Densest packings on the square lattice that avoid given separations

The infinite square lattice consists of the integer points (x, y), with metric R² = x² + y². Each site has an occupation n = 0 or 1. Pairs fall into symmetry classes, and no two particles may form a pair of an excluded class.

class | R² | example | pairs per site
1 | 1 | (0,0) to (1,0) | 2
3 | 4 | (0,0) to (2,0) | 2
5 | 8 | (0,0) to (2,2) | 2
9 | 16 | (−3,0) to (1,0) | 2

Bound the greatest density θ of this hard-core gas, over all configurations, when the excluded classes are {5}, {1, 5}, {1, 3, 5} or {1, 3, 5, 9}.

An inequality that holds in every state of a small cluster can be averaged over all the cluster's symmetry images. That makes it a linear constraint on θ = ⟨n⟩ and on each class's P = ⟨nᵢnⱼ⟩ in any configuration, periodic or not. Below, a, b, c, … are the values on a cluster's sites, in order, and brackets give the classes of their pairs.

Excluding {5}.
On the pair a (0,0), b (2,2) [excluded], ⟨(1−a)(1−b)⟩ = 1 − 2θ ≥ 0. Hence θ ≤ 1/2.
With particles only where y ≡ 0, 1 mod 4 (4-site cell), θ = 1/2 is attained.

Excluding {1, 5}.
On the 5-site cluster a (1,1), b (1,0), c (2,0), d (0,2), e (0,1) [ab, bc, cd, de, ea excluded], one of a ≠ b, b ≠ c, c ≠ d, d ≠ e, e ≠ a must fail. Their failure rates obey 5(1 − 2θ) ≥ 1, or 2 − 5θ ≥ 0. Hence θ ≤ 2/5.
On (0,0), (1,1), (2,2) [ac excluded; ab, bc in a further class 2, with R² = 2], the integer N = a−b+c has ⟨N⟩ = θ and ⟨N²⟩ = 3θ − 4P₂, so N(N−1) ≥ 0 gives θ − 2P₂ ≥ 0. On the square a (0,0), b (1,0), c (0,1), d (1,1) [ab, ac, bd, cd excluded; ad, bc in 2], N = a+b+c+d has ⟨N⟩ = 4θ and ⟨N²⟩ = 4θ + 4P₂, so (N−1)(N−2) ≥ 0 gives 1 − 4θ + 2P₂ ≥ 0. Adding these two cancels P₂ and leaves 1 − 3θ ≥ 0. Hence θ ≤ 1/3.
With particles only where 3x + 2y ≡ 0, 1 mod 6 (6-site cell), θ = 1/3 is attained.

Excluding {1, 3, 5}.
On the square a (0,0), b (2,0), c (0,2), d (2,2) [all pairs excluded], only one particle fits, so 1 − 4θ ≥ 0. Hence θ ≤ 1/4.
With particles only where 2x − y ≡ 0, 3 mod 8 (8-site cell), θ = 1/4 is attained.

Excluding {1, 3, 5, 9}.
On the centred square a (0,−2), b (−2,0), c (0,0), d (2,0), e (0,2) [all pairs excluded], only one particle fits, so 1 − 5θ ≥ 0. Hence θ ≤ 1/5.
With particles only where 2x − y ≡ 0 mod 5 (5-site √5×√5 cell), θ = 1/5 is attained.

excluded classes | sites in the largest cluster that the bound uses | upper bound | packing's density | gap relative to that density
{5} | 2 | 1/2 | 1/2 | 0
{1, 5} | 4 | 1/3 | 1/3 | 0
{1, 3, 5} | 4 | 1/4 | 1/4 | 0
{1, 3, 5, 9} | 5 | 1/5 | 1/5 | 0